Is there a gap in a weighted Motzkin chain?

Each site of an infinite chain has the states |0⟩, |u⟩, |d⟩, and H = Σhᵢ, where hᵢ acts on 2 consecutive sites as P₁ + P₂ + P₃ + P₄, with orthogonal projectors on
P₁: |0u⟩ − 2|u0⟩
P₂: |d0⟩ − 2|0d⟩
P₃: |00⟩ − 3|ud⟩
P₄: |du⟩
Bound Δ, the infimum of the positive spectrum over all finite defects and domain walls between zero-energy states.

All bounds are rounded outwards (lower ones down, upper ones up). The percentage width comes from the printed bounds, as does the percentage after “at least”, which is rounded down.

The moves conserve the count N(u) − N(d). Up to period 3, the repeating patterns on which no term acts are u and d.

Upper bounds. H maps a finite defect in such patterns only to other shapes and positions of it, and any positive level among these is at least Δ (z is the Bloch phase per step, tried at ±1). A search of hundreds of defects for low levels gave these examples:
- …ddd uuu… cannot move. On it H = 1.
- …uuu 0 uuu… only hops, in steps of 1. On it 5H = 5 − 2z − 2z⁻¹. At z = 1 this is 1/5.
- …ddd 0d0uu0 uuu… reaches more than 1000 shapes. Keeping 3, 10, 40, 200, 1000 of them, always adding the narrowest neighbour (widths up to 6, 6, 6, 8, 12), and minimizing ⟨H²⟩/⟨H⟩, which ignores zero modes, gives Δ ≤ 1.55, 0.617, 0.273, 0.113, 0.106.

On 3 sites, h₁+h₂ splits the strings on which it acts into connected classes:
000 0ud u0d ud0: [[2,−3,0,−3], [−3,11,−4,0], [0,−4,16,−4], [−3,0,−4,11]]/10, eigenvalues 0, 9/10, 11/10, 2
00u 0u0 u00 uud udu (and 1 more with this spectrum): [[3,−4,0,0,−3], [−4,10,−4,0,0], [0,−4,9,−3,0], [0,0,−3,9,0], [−3,0,0,0,19]]/10, characteristic polynomial (x − 1)(625x⁴ − 2500x³ + 3025x² − 1050x + 36), eigenvalues 0.0384, 0.515, 1, 1.49, …
0uu u0u uu0 (and 1 more with this spectrum): [[1,−2,0], [−2,5,−2], [0,−2,4]]/5, eigenvalues 0, 3/5, 7/5
0du d0u du0: [[9,−2,0], [−2,2,−2], [0,−2,9]]/5, eigenvalues 1/5, 9/5, 2
duu (and 1 more with this spectrum): 1

Lower bounds. Let εₘ be the least nonzero level of m consecutive terms with open ends. Terms more than 1 apart commute, so their products are ≥ 0, and ‖h‖ ≤ 1. Squaring the block and adding its translates, as Knabe did, then gives Δ ≥ (mεₘ − 1)/(m − 1), which no length below makes positive. More flexibly, a semidefinite program makes Σᵢⱼhᵢhⱼ/(m − |i − j|) − γΣhᵢ/m + Y⊗1 − 1⊗Y ≥ 0 on the block, where Y acts on the excited states of m − 1 terms, within each class of strings that they connect. Over all translates Y cancels and only distant products are missing, so H² ≥ γH and Δ ≥ γ.
m | largest matrix | εₘ ≥ | in the class of | unknowns in Y | γ | seconds
2 | 5 | 0.0384 | 00u | 4 | fails (≈ −0.92) | 0.03
3 | 12 | 0.00552 | 0000 | 50 | fails (≈ −0.13) | 0.06
4 | 30 | 0.0122 | 00000 | 371 | 0.0240 | 0.3
5 | 76 | 0.0187 | 000000 | 2625 | 0.0511 | 6
6 | 196 | 0.0251 | 0000000 | – | not run | 0.2

What mattered at m = 4. Each version of that inequality is limited by a worst block state (uncertified), whose products at distance 0, 1, … add up to about the best γ, in units of its energy.
version | % of its energy in the leading parts of h | products by distance | γ
Y = 0 | P₃: 50, P₄: 48, P₁: 1, P₂: 1 | 1.000, −1.283, ≈0, ≈0 | none
no products beyond distance 1 | P₄: 51, P₃: 43, P₁: 3, P₂: 3 | 1.000, −1.380 | none
full | P₄: 57, P₃: 37, P₁: 3, P₂: 3 | 1.0000, −1.2415, 0.2479, 0.0176 | 0.0240

So 0.0511 ≤ Δ ≤ 0.106, a width of 52% of the upper bound. The level ε₆ ≤ 0.0252, with 4, 19, 27, 27, 19, 4% of its energy on successive terms, lies at least 50% below Δ: the ends put it inside the bulk gap.